Consistent marginals for the spin-(½, 5/2) XX chain

Each cell n ∈ ℤ has spins aₙ and bₙ of lengths ½ and 5/2 (ħ = 1), and

H = Σₙ [aˣₙbˣₙ + aʸₙbʸₙ + bˣₙaˣₙ₊₁ + bʸₙaʸₙ₊₁].

Bound the ground-state energy per cell, e, by requiring a cluster's density matrix to look translation invariant.

Gaps and percentages come from the printed, rounded numbers, unless stated otherwise.

On the consecutive sites b₁, a₂, b₂, a₃, b₃ (written b₁…b₃), sharing each term equally among its copies gives

K = (1/2) (aˣ₂bˣ₂ + aʸ₂bʸ₂ + aˣ₃bˣ₃ + aʸ₃bʸ₃ + bˣ₁aˣ₂ + bʸ₁aʸ₂ + bˣ₂aˣ₃ + bʸ₂aʸ₃),

whose translates add up to H. The lowest sectors of K begin at −2.70392 for total Sᶻ = ±½ (106 states), −2.667 for ±3/2 (98) and −2.591 for ±5/2 (82). So e ≥ −2.70392 (bounds are verified and rounded outwards). Averaged over translations, the true state has the same reduced density matrix (marginal) on b₁a₂b₂ and b₂a₃b₃, and minimizing ⟨K⟩ under that condition raises the bound to −2.70041. To see what matters, each row below requires one more operator to have the same mean on all its copies in the cluster. Each was picked for its gain and simplicity, from up to 13 tried at that step.

operator | copies' means in the previous optimal density matrix | e ≥ | part of the full gain so far | lost if only this row is dropped (from unrounded values)
(bᶻₙ)² | 0.80, 0.96, 0.80 | −2.70142 | 71% | 58%
aˣₙbˣₙ + aʸₙbʸₙ | −1.338, −1.364 | −2.70052 | 97% | 2%
bˣₙaˣₙ₊₁ + bʸₙaʸₙ₊₁ | −1.352, −1.348 | −2.70044 | 99% | 2%

The multipliers of these conditions add terms that cancel between translates. Rounded, they give the certificate

K′ = 0.54 (aˣ₂bˣ₂ + aʸ₂bʸ₂) + 0.46 (aˣ₃bˣ₃ + aʸ₃bʸ₃) + 0.46 (bˣ₁aˣ₂ + bʸ₁aʸ₂) + 0.54 (bˣ₂aˣ₃ + bʸ₂aʸ₃) − 0.01 (bᶻ₁)² + 0.02 (bᶻ₂)² − 0.01 (bᶻ₃)².

The lowest sectors of K′ begin at −2.700563 for total Sᶻ = ±½, −2.672 for ±3/2 and −2.611 for ±5/2. So e ≥ −2.70057. The last row's −2.70044 uses the multipliers before rounding, and the full −2.70041 uses all the conditions, in separate certificates.

Matrix-product states of bond dimension χ give e ≤ −2.657 (χ = 2), −2.668 (χ = 4) and −2.670 (χ = 8 to 32). The best product state found has −2.500, so the correlation energy is about 0.170. The table's three lower bounds impose no condition, equal means for the terms of H, and equal marginals. The gap from the third to −2.670 is given relative to the correlation energy.

best cluster tried of each length | states | no condition | terms of H | marginals | gap | time
b₁a₂b₂ | 72 | −2.739 | −2.739 | −2.739 | 41% | 0.07 s
a₁…b₂ | 144 | −2.773 | −2.739 | −2.739 | 41% | 0.09 s
b₁…b₃ | 864 | −2.70392 | −2.703 | −2.70041 | 18% | 1 s
a₁…b₃ | 1728 | −2.733 | −2.703 | −2.7002 | 18% | 3 s

Hence −2.7002 ≤ e ≤ −2.670. The lower bound comes from the marginals on a₁…b₃, by a separate certificate that is not printed. On a₁…b₃, operators outside H close 8% of the gap left at −2.703.

uncertified mean | optimum on 5 spins | on 6 | trial state
aˣₙbˣₙ + aʸₙbʸₙ | −1.350 | −1.350 | −1.335
bˣₙaˣₙ₊₁ + bʸₙaʸₙ₊₁ | −1.350 | −1.350 | −1.335
(bᶻₙ)² | 0.894 | 0.894 | 0.961

The optimum has entropy 1.00 bits on b₁…b₃ but 2.07 on b₁a₂b₂, a drop that no translation-invariant state can have. On a₁…b₃ the drop is 2.0 bits.